Partition function of an Ising ferromagnet on a preferential-attachment graph

Spins σ = ±1 on sites a to m have H = −ΣJσσ′ over 22 bonds.
J = 1: ac, ad, af, ai, bc, bf, cd, cg, ek, fl, fm, gj
J = 2: ae, ah, al, ci, de, jm
J = 3: ag, cj, dh, dk
Bound ln Z at kT = 5.

Bounds are rounded outwards (lower ones down, upper ones up), and the gaps between them come from the printed numbers.

As a trial state, keep only the tree ac, af, ag, ah, al, bf, ci, cj, de, dh, dk, jm. Correlations multiply along it, with t₁ = tanh(1/5) = 0.1974, t₂ = tanh(2/5) = 0.3799 and t₃ = tanh(3/5) = 0.5370, so the other bonds' J⟨σσ⟩ are: ad via h, t₂t₃; ae via hd, 2t₂²t₃; ai via c, t₁t₂; bc via fa, t₁³; cd via ah, t₁t₂t₃; cg via a, t₁t₃; ek via d, t₂t₃; fl via a, t₁t₂; fm via acj, t₁²t₂t₃; gj via ac, t₁t₃². Gibbs–Bogoliubov adds (2t₁t₂ + t₁t₃ + 2t₂t₃ + t₁³ + t₁t₂t₃ + t₁t₃² + 2t₂²t₃ + t₁²t₂t₃)/T to 13 ln 2 + 3 ln cosh(1/5) + 4 ln cosh(3/5) + 5 ln cosh(2/5), so ln Z ≥ 10.327. Retuning the tree's correlations gives 10.477, with ac moving most, to 0.56.

If a random tree contains each bond with probability ρ, then H is the mean of tree models with couplings J/ρ, and convexity bounds ln Z from above. With the two trees
ad, ag, ah, ai, al, bf, cd, de, dk, fl, fm, gj
ac, ae, af, al, bc, cg, ci, cj, dh, dk, ek, jm
equally likely, ln Z ≤ 13 ln 2 + 7 ln cosh(2/5) + (5/2) ln cosh(4/5) + (3/2) ln cosh(6/5) + ln cosh(3/5) ≤ 11.345. Weighting all spanning trees by Π|J| makes ρ = |J| times the effective resistance: it runs from about 0.24 on ad to about 0.80 on dk. The unrounded values give 11.184.

Any n sites can hold Σρ ≤ n − 1, and within that limit the best ρ evens out |J|/ρ. Taking the densest part each time, and then contracting it, gives the bonds among a, d, e, h, k, with Σ|J| = 14 for four tree bonds; then ac, ag, cd, cg, cj, gj, with Σ|J| = 10 for three tree bonds; then ai, ci, with Σ|J| = 3 for one tree bond; then af, al, fl, fm, jm, with Σ|J| = 7 for three tree bonds; then bc, bf, with Σ|J| = 2 for one tree bond. So ln Z ≤ 13 ln 2 + 4 ln cosh(7/10) + 3 ln cosh(2/3) + ln cosh(3/5) + 3 ln cosh(7/15) + ln cosh(2/5) ≤ 11.106, whatever the signs.

Splitting Z by the relative signs of some spins merges them into one, which feels the sum of their fields. Each line bounds one branch's ln Z with its own best ρ, after any constant ΣJσσ′/T among the merged spins.
a = d: field 2c + 4e + f + 3g + 5h + i + 3k + 2l; 1/5 + 12 ln 2 + ln cosh(1) + 2 ln cosh(4/5) + 3 ln cosh(2/3) + ln cosh(3/5) + 3 ln cosh(7/15) + ln cosh(2/5) ≤ 10.720
a = −d: field f + 3g − h + i − 3k + 2l; −1/5 + 12 ln 2 + 3 ln cosh(3/5) + 2 ln cosh(1/2) + 3 ln cosh(7/15) + ln cosh(2/5) + 2 ln cosh(1/5) ≤ 9.302
a = d = c: field b + 4e + f + 4g + 5h + 3i + 3j + 3k + 2l; 3/5 + 11 ln 2 + ln cosh(1) + 4 ln cosh(4/5) + ln cosh(3/5) + 3 ln cosh(7/15) + ln cosh(2/5) ≤ 10.3850
a = d = −c: field −b + 4e + f + 2g + 5h − i − 3j + 3k + 2l; −1/5 + 11 ln 2 + ln cosh(1) + 2 ln cosh(4/5) + 2 ln cosh(3/5) + 3 ln cosh(7/15) + ln cosh(2/5) + ln cosh(1/5) ≤ 9.1935
a = −d = c: field b + f + 4g − h + 3i + 3j − 3k + 2l; −1/5 + 11 ln 2 + 2 ln cosh(4/5) + 2 ln cosh(3/5) + 3 ln cosh(7/15) + ln cosh(2/5) + 2 ln cosh(1/5) ≤ 8.7796
a = −d = −c: field −b + f + 2g − h − i − 3j − 3k + 2l; −1/5 + 11 ln 2 + 3 ln cosh(3/5) + 3 ln cosh(7/15) + ln cosh(2/5) + 3 ln cosh(1/5) ≤ 8.3881
The table sums Z over these branches and those of further splits, giving each its own retuned tree for the lower bound. The spins are picked greedily for the upper bound, in an untimed search. Gaps are relative to ln Z − 13 ln 2, which by enumeration is 1.679.
spins merged | ln Z ≥ | ln Z ≤ | gap | time
ad | 10.570 | 10.937 | 22% | 0.1 s
adc | 10.629 | 10.880 | 15% | 0.2 s
adcm | 10.653 | 10.808 | 9.2% | 0.3 s
adcmf | 10.678 | 10.759 | 4.8% | 0.5 s
adcmfg | 10.685 | 10.717 | 1.9% | 0.5 s
adcmfge | 10.690 | 10.691 | 0.060% | 0.2 s

Of eight rings of 3 bonds, none is frustrated; of nine rings of 4 bonds, none is frustrated. Enumeration gives the levels −36 (×2), −32 (×2), −30 (×6), −28 (×6), … and ln Z = 10.690. Bethe's choice ρ = 1 gives 10.398, which the bounds already show to be too low. At other temperatures, without branching, ln Z is bounded as follows.
T | tree ≥ | exact | reweighted ≤
20 | 9.08 | 9.10 | 9.15
10 | 9.33 | 9.40 | 9.56
5/2 | 15.74 | 15.82 | 16.24
5/4 | 29.56 | 29.57 | 29.65